Building the Kantorovich potential of six electrons on 11 sites of a triangular lattice

A finite lattice model has six electrons, at most one per site. Along two unit vectors at 60°, the sites are A (1,0), B (2,0), C (3,0), D (1,1), E (2,1), F (3,1), G (0,2), H (1,2), J (2,2), K (0,3), L (1,3):

  A B C
   D E F
  G H J
   K L

The Coulomb pair energy 100/r is rounded to w = 100, 58, 50, 38, 33 at squared distances r² = 1, 3, 4, 7, 9. The mean occupations are ρ = A 0.6, B 0.2, C 0.5, D 0.7, E 0.3, F 0.8, G 0.6, H 0.5, J 0.7, K 0.9, L 0.2. A plan is a mixture of configurations (lists of occupied sites) with these means, and V is the least mean repulsion of any plan. No quantum state with these occupations has less.

The pair energies are
    B   C   D   E   F   G   H   J   K   L
A 100  50 100  58  38  58  50  38  38  33
B     100 100 100  58  50  58  50  38  38
C          58 100 100  38  50  58  33  38
D             100  50 100 100  58  58  50
E                 100  58 100 100  50  58
F                      38  58 100  38  50
G                         100  50 100  58
H                             100 100 100
J                                  58 100
K                                     100

Given any potential u on the sites, call a configuration's repulsion minus its sum of u its net energy. If c is the lowest of the 462 net energies, averaging gives V ≥ c + Σ u_i ρ_i. Start from u = 0. The lowest configuration is ACFGKL, so V ≥ c = 50 + 38 + 58 + 38 + 33 + 100 + 38 + 33 + 38 + 38 + 38 + 50 + 100 + 58 + 100 = 810.

If every lowest configuration has at most k electrons in a set S, but ρ(S) > k, raising u on S by δ gains δ(ρ(S) − k), until a fuller configuration ties. Each step scans many sets for an S with a large gain. It lists the configurations that are lowest, then one that ties with them soonest and its present net energy. A site written twice counts double, and is raised by 2δ.
1. S = DEGHK has ρ = 3 but gets 2 from ACFGKL. ACEGKL has 3 there, at 870, so δ = 60. Now u = (0, 0, 0, 60, 60, 0, 60, 60, 0, 60, 0), c = 690, V ≥ 870.
2. S = BDFHJ has ρ = 2.9 but gets at most 1 from ACEGKL, ACFGKL. ACFGHK has 2 there, at 889 − 60 − 60 − 60 = 709, so δ = 19. Now u = (0, 19, 0, 79, 60, 19, 60, 79, 19, 60, 0), c = 671, V ≥ 906.1.
3. S = DEFHJ has ρ = 3 but gets at most 2 from ACFGHK, ACFGKL. ACDFHK has 3 there, at 921 − 79 − 19 − 79 − 60 = 684, so δ = 13. Now u = (0, 19, 0, 92, 73, 32, 60, 92, 32, 60, 0), c = 645, V ≥ 919.1.
4. S = HJL has ρ = 1.4 but gets 1 from ACDFHK, ACFGHK. ACDHJK has 2 there, at 949 − 92 − 92 − 32 − 60 = 673, so δ = 28. Now u = (0, 19, 0, 92, 73, 32, 60, 120, 60, 60, 28), c = 617, V ≥ 930.3.
5. S = CDEFGHJKL has ρ = 5.2 but gets 5 from ACDFHK, ACDHJK, ACFGHK. CDFGJK has 6 there, at 937 − 92 − 32 − 60 − 60 − 60 = 633, so δ = 16. Now u = (0, 19, 16, 108, 89, 48, 76, 136, 76, 76, 44), c = 537, V ≥ 933.5.
6. S = BE has ρ = 0.5 but gets none from ACDFHK, ACDHJK, ACFGHK, CDFGJK. AEFGKL has 1 there, at 875 − 89 − 48 − 76 − 76 − 44 = 542, so δ = 5. Now u = (0, 24, 16, 108, 94, 48, 76, 136, 76, 76, 44), c = 537, V ≥ 936.
7. S = BCEFHJKL has ρ = 4.1 but gets 4 from ACDFHK, ACDHJK, ACFGHK, AEFGKL, CDFGJK. CDFHKL has 5 there, at 983 − 16 − 108 − 48 − 136 − 76 − 44 = 555, so δ = 18. Now u = (0, 42, 34, 108, 112, 66, 76, 154, 94, 94, 62), c = 465, V ≥ 937.8.
8. S = DEGH has ρ = 2.1 but gets 2 from ACDFHK, ACDHJK, ACFGHK, AEFGKL, CDFGJK, CDFHKL. AEFGHK has 3 there, at 984 − 112 − 66 − 76 − 154 − 94 = 482, so δ = 17. Now u = (0, 42, 34, 125, 129, 66, 93, 171, 94, 94, 62), c = 431, V ≥ 939.5.
9. S = ABCEFJ has ρ = 3.1 but gets at most 3 from ACDFHK, ACDHJK, ACFGHK, AEFGHK, AEFGKL, CDFGJK, CDFHKL. ACEGJK has 4 there, at 887 − 34 − 129 − 93 − 94 − 94 = 443, so δ = 12. Now u = (12, 54, 46, 125, 141, 78, 93, 171, 106, 94, 62), c = 395, V ≥ 940.7.
10. S = AFJ has ρ = 2.1 but gets 2 from ACDFHK, ACDHJK, ACEGJK, ACFGHK, AEFGHK, AEFGKL, CDFGJK. ADFHJK has 3 there, at 984 − 12 − 125 − 78 − 171 − 106 − 94 = 398, so δ = 3. Now u = (15, 54, 46, 125, 141, 81, 93, 171, 109, 94, 62), c = 389, V ≥ 941.
11. S = B has ρ = 0.2 but gets none from ACDFHK, ACDHJK, ACEGJK, ACFGHK, ADFHJK, AEFGHK, AEFGJK, AEFGKL, CDFGJK. BDFGJK has 1 there, at 946 − 54 − 125 − 81 − 93 − 109 − 94 = 390, so δ = 1. Now u = (15, 55, 46, 125, 141, 81, 93, 171, 109, 94, 62), c = 389, V ≥ 941.2.
12. S = ABCDEFGHJL has ρ = 5.1 but gets 5 from ACDFHK, ACDHJK, ACEGJK, ACFGHK, ADFHJK, AEFGHK, AEFGJK, AEFGKL, BDFGJK, BDFHJK, CDFGJK. ACFGHL has 6 there, at 859 − 15 − 46 − 81 − 93 − 171 − 62 = 391, so δ = 2. Now u = (17, 57, 48, 127, 143, 83, 95, 173, 111, 94, 64), c = 379, V ≥ 941.4.
13. S = ABCDDEEFGHJL has ρ = 6.1 but gets at most 6 from ACDFHK, ACDHJK, ACEGJK, ACFGHK, ACFGHL, ADFHJK, AEFGHK, AEFGJK, AEFGKL, BDFGJK, BDFHJK, CDFGJK. AEFGHL has 7 there, at 957 − 17 − 143 − 83 − 95 − 173 − 64 = 382, so δ = 3. Now u = (20, 60, 51, 133, 149, 86, 98, 176, 114, 94, 67), c = 361, V ≥ 941.7.

The lowest configurations can now be mixed into ρ, and such a plan attains the bound:
probability | configuration | repulsion | sum of u
0.2 | CDFGJK | 937 | 576
0.1 | ACDFHK | 921 | 560
0.1 | ACDHJK | 949 | 588
0.1 | ACEGJK | 887 | 526
0.1 | ADFHJK | 984 | 623
0.1 | AEFGHL | 957 | 596
0.1 | AEFGKL | 875 | 514
0.1 | BDFGJK | 946 | 585
0.1 | BDFHJK | 1024 | 663
Hence V = 0.2·937 + 0.1·921 + 0.1·949 + 0.1·887 + 0.1·984 + 0.1·957 + 0.1·875 + 0.1·946 + 0.1·1024 = 941.7, which is 125.57 below the mean field, Σ_{i<j} w_ij ρ_i ρ_j = 1067.27. Relative to that 125.57, the gap was 105% initially, 18% after step 3, 3.1% after step 7, 0.56% after step 10 and 0.24% after step 12.